A ground-state mean from energy bounds: a compass model in a field on an infinite decorated chain of three sites per cell

Each site has a spin ½ with Pauli matrices X, Y, Z, and a string is a product of these. H is the sum of h over all shifts of the site numbers by multiples of 3. Its ground-state energy is e₀ for each copy of h. Enclose ⟨O⟩ in any ground state that those shifts leave unchanged, for
  (a) h = Y₁Y₂ − Z₁Z₃ + X₁X₅ + X₂X₆ − 3Z₃Z₅ − Z₁ − 2Z₂ − Z₃
    O = −X₁X₅ − X₂X₆
  (b) h = −X₁X₂ − 3Y₁Y₃ + 2Z₁Z₅ − Z₂Z₆ − 3X₃X₅ − 2Y₁ − Y₂ − 2Y₃
    O = −Z₁Z₅ + Z₂Z₆
  (c) h = −3Z₁Z₂ − Y₁Y₃ + X₁X₅ + Z₂Z₆ + X₃X₅ − Y₁ − 2Y₂ − 2Y₃
    O = Z₁Z₂ − Z₂Z₆

Bounds are rounded outwards (lower ones down, upper ones up). Percentages come from the rounded numbers as printed.

(a) For an upper bound, take the uniform mixture with Z₁ = Z₁Z₃ = Z₃Z₅ = 1, repeated every three sites. Only products of the fixed strings have nonzero means, so ⟨Y₁Y₂⟩ = ⟨X₁X₅⟩ = ⟨X₂X₆⟩ = 0, ⟨Z₂⟩ = ⟨Z₃⟩ = 1. This gives ⟨h⟩ = −1 − 3 − 1 − 2 − 1 = −8.

From here on, consider only states that H's shifts leave unchanged, so that a string and its shifts have the same mean. If K = h + λO has ⟨K⟩ ≥ L in every such state, then in a ground state λ⟨O⟩ is at least L minus the trial energy.

For λ = 1, K = Y₁Y₂ − Z₁Z₃ − 3Z₃Z₅ − Z₁ − 2Z₂ − Z₃. On any set of mutually anticommuting strings P, Σ⟨P⟩² ≤ 1, because the operator Σ⟨P⟩P has the mean Σ⟨P⟩² and squares to that same number. These inequalities can be added with weights. The weighted sets
  1 × {Y₁Y₂, Z₁}
  2 × {Y₁Y₂, Z₂}
  1 × {Z₃}
  1 × {Y₁Y₂, Z₁Z₃}
  3 × {Z₃Z₅, Y₄Y₅}
add up to 7⟨Y₁Y₂⟩² + ⟨Z₁Z₃⟩² + 3⟨Z₃Z₅⟩² + ⟨Z₁⟩² + 2⟨Z₂⟩² + ⟨Z₃⟩² ≤ 8. By Cauchy–Schwarz, with each squared coupling divided by its coefficient in that sum,
  ⟨K⟩² ≤ 8·(1/7 + 1 + 9/3 + 1 + 4/2 + 1) = 456/7,
so ⟨O⟩ ≥ (−√(456/7) + 8) ≥ −0.072.

For λ = −3/2, K = Y₁Y₂ − Z₁Z₃ + (5/2)X₁X₅ + (5/2)X₂X₆ − 3Z₃Z₅ − Z₁ − 2Z₂ − Z₃. The weighted sets
  1 × {Y₁Y₂, Z₁Z₃, X₁X₅}
  1 × {Y₁Y₂, X₁X₅, Z₁}
  2 × {X₁X₅, Z₃Z₅, Y₄Y₅}
  2 × {Y₁Y₂, X₂X₆, Z₂}
  1 × {X₂X₆, Z₆}
  1 × {Z₃Z₅, Y₄Y₅, X₅X₉}
add up to 7⟨Y₁Y₂⟩² + ⟨Z₁Z₃⟩² + 4⟨X₁X₅⟩² + 4⟨X₂X₆⟩² + 3⟨Z₃Z₅⟩² + ⟨Z₁⟩² + 2⟨Z₂⟩² + ⟨Z₃⟩² ≤ 8. By Cauchy–Schwarz,
  ⟨K⟩² ≤ 8·(1/7 + 1 + (25/4)/4 + (25/4)/4 + 9/3 + 1 + 4/2 + 1) = 631/7,
so ⟨O⟩ ≤ (√(631/7) − 8)/(3/2) ≤ 0.997.

Hence −0.072 ≤ ⟨O⟩ ≤ 0.997, which is 27% of [−2, 2]. Numerically (uncertified, on a ring of 12 sites) ⟨O⟩ ≈ 0.243.

(b) For an upper bound, take the state (unnormalized, with Z = 1 on ↑), repeated every three sites:
  3|↑↑↑⟩ + 6i|↑↑↓⟩ + 5i|↑↓↑⟩ − 4|↑↓↓⟩ + 4i|↓↑↑⟩ − 5|↓↑↓⟩ − 6|↓↓↑⟩ − 3i|↓↓↓⟩ on sites 1, 3 and 5, with ⟨X₁⟩ = ⟨Z₃⟩ = ⟨X₅⟩ = ⟨Z₅⟩ = 0, ⟨Y₁⟩ = 42/43, ⟨Y₃⟩ = 39/43, ⟨Y₅⟩ = ⟨Y₁Y₃⟩ = 38/43, ⟨Z₁Z₅⟩ = −9/43, ⟨X₃X₅⟩ = 18/43
A term's mean is the product of its parts' means in the blocks. This gives ⟨h⟩ = −3·(38/43) + 2·(−9/43) − 3·(18/43) − 2·(42/43) − 38/43 − 2·(39/43) = −386/43 ≤ −8.9767.

For λ = 3/2, K = −X₁X₂ − 3Y₁Y₃ + (1/2)Z₁Z₅ + (1/2)Z₂Z₆ − 3X₃X₅ − 2Y₁ − Y₂ − 2Y₃. The weighted sets
  2 × {X₁X₂, Z₁Z₅, Y₁}
  1 × {Y₁Y₃, Z₁Z₅, X₃X₅}
  1 × {Z₁Z₅, X₃X₅, Y₅}
  2 × {Z₂Z₆, Y₄Y₆, X₆X₈}
  2 × {Z₂Z₆, X₆X₈, Y₆}
add up to 2⟨X₁X₂⟩² + 3⟨Y₁Y₃⟩² + 4⟨Z₁Z₅⟩² + 4⟨Z₂Z₆⟩² + 6⟨X₃X₅⟩² + 2⟨Y₁⟩² + ⟨Y₂⟩² + 2⟨Y₃⟩² ≤ 8. By Cauchy–Schwarz,
  ⟨K⟩² ≤ 8·(1/2 + 9/3 + (1/4)/4 + (1/4)/4 + 9/6 + 4/2 + 1 + 4/2) = 81,
so ⟨O⟩ ≥ (−√81 + 8.9767)/(3/2) ≥ −0.016.

For λ = −2, K = −X₁X₂ − 3Y₁Y₃ + 4Z₁Z₅ − 3Z₂Z₆ − 3X₃X₅ − 2Y₁ − Y₂ − 2Y₃. The weighted sets
  4 × {X₁X₂, Z₁Z₅, Y₁}
  3 × {Y₁Y₃, Z₁Z₅, X₃X₅}
  2 × {Z₁Z₅, X₃X₅, Y₅}
  3 × {Z₂Z₆, Y₄Y₆, X₆X₈}
  4 × {Z₂Z₆, X₆X₈, Y₆}
add up to 4⟨X₁X₂⟩² + 6⟨Y₁Y₃⟩² + 9⟨Z₁Z₅⟩² + 7⟨Z₂Z₆⟩² + 12⟨X₃X₅⟩² + 4⟨Y₁⟩² + 2⟨Y₂⟩² + 4⟨Y₃⟩² ≤ 16. By Cauchy–Schwarz,
  ⟨K⟩² ≤ 16·(1/4 + 9/6 + 16/9 + 9/7 + 9/12 + 4/4 + 1/2 + 4/4) = 8128/63,
so ⟨O⟩ ≤ (√(8128/63) − 8.9767)/2 ≤ 1.191.

Hence −0.016 ≤ ⟨O⟩ ≤ 1.191, which is 30% of [−2, 2]. Numerically ⟨O⟩ ≈ 0.435.

(c) For an upper bound, start from the state with Y₁ = Y₂ = Y₃ = 1, repeated every three sites. With c = cos θ and s = sin θ, U = exp(iθG/2) has U†PU = cP + i·sPG if P anticommutes with G. Apply U, with all its repeats, in turn for
  G = X₁Z₂, c₁ = 4/5, s₁ = −3/5
  G = Z₂X₆, c₂ = 40/41, s₂ = 9/41
Only products of the fixed strings have nonzero means in the starting state, so ⟨Z₁Z₂⟩ = −s₁ = 3/5, ⟨Y₁Y₃⟩ = ⟨Y₂⟩ = c₁c₂ = 32/41, ⟨X₁X₅⟩ = ⟨X₃X₅⟩ = 0, ⟨Z₂Z₆⟩ = −s₂ = −9/41, ⟨Y₁⟩ = c₁ = 4/5, ⟨Y₃⟩ = c₂ = 40/41. This gives ⟨h⟩ = −3·(3/5) − 32/41 − 9/41 − 4/5 − 2·(32/41) − 2·(40/41) = −1458/205 ≤ −7.1121.

For λ = 1, K = −2Z₁Z₂ − Y₁Y₃ + X₁X₅ + X₃X₅ − Y₁ − 2Y₂ − 2Y₃. The weighted sets
  1 × {Z₁Z₂, Y₁Y₃, X₁X₅}
  1 × {Z₁Z₂, X₁X₅, Y₁}
  2 × {X₃X₅, Y₃}
  1 × {X₁X₅, Z₄Z₅, Y₅}
  1 × {X₃X₅, Z₄Z₅, Y₅}
add up to 4⟨Z₁Z₂⟩² + ⟨Y₁Y₃⟩² + 3⟨X₁X₅⟩² + 3⟨X₃X₅⟩² + ⟨Y₁⟩² + 2⟨Y₂⟩² + 2⟨Y₃⟩² ≤ 6. By Cauchy–Schwarz,
  ⟨K⟩² ≤ 6·(4/4 + 1 + 1/3 + 1/3 + 1 + 4/2 + 4/2) = 46,
so ⟨O⟩ ≥ (−√46 + 7.1121) ≥ 0.329.

For λ = −2, K = −5Z₁Z₂ − Y₁Y₃ + X₁X₅ + 3Z₂Z₆ + X₃X₅ − Y₁ − 2Y₂ − 2Y₃. The weighted sets
  3 × {Z₁Z₂, Y₁Y₃, X₁X₅}
  3 × {Z₁Z₂, X₁X₅, Y₁}
  3 × {X₁X₅, Z₄Z₅, Y₅}
  2 × {X₃X₅, Z₄Z₅, Y₅}
  6 × {Z₂Z₆, X₆X₈, Y₆}
  1 × {X₃X₅, Z₅Z₉, Y₅}
add up to 11⟨Z₁Z₂⟩² + 3⟨Y₁Y₃⟩² + 9⟨X₁X₅⟩² + 7⟨Z₂Z₆⟩² + 9⟨X₃X₅⟩² + 3⟨Y₁⟩² + 6⟨Y₂⟩² + 6⟨Y₃⟩² ≤ 18. By Cauchy–Schwarz,
  ⟨K⟩² ≤ 18·(25/11 + 1/3 + 1/9 + 9/7 + 1/9 + 1/3 + 4/6 + 4/6) = 8012/77,
so ⟨O⟩ ≤ (√(8012/77) − 7.1121)/2 ≤ 1.545.

Hence 0.329 ≤ ⟨O⟩ ≤ 1.545, which is 30% of [−2, 2]. Numerically ⟨O⟩ ≈ 0.813.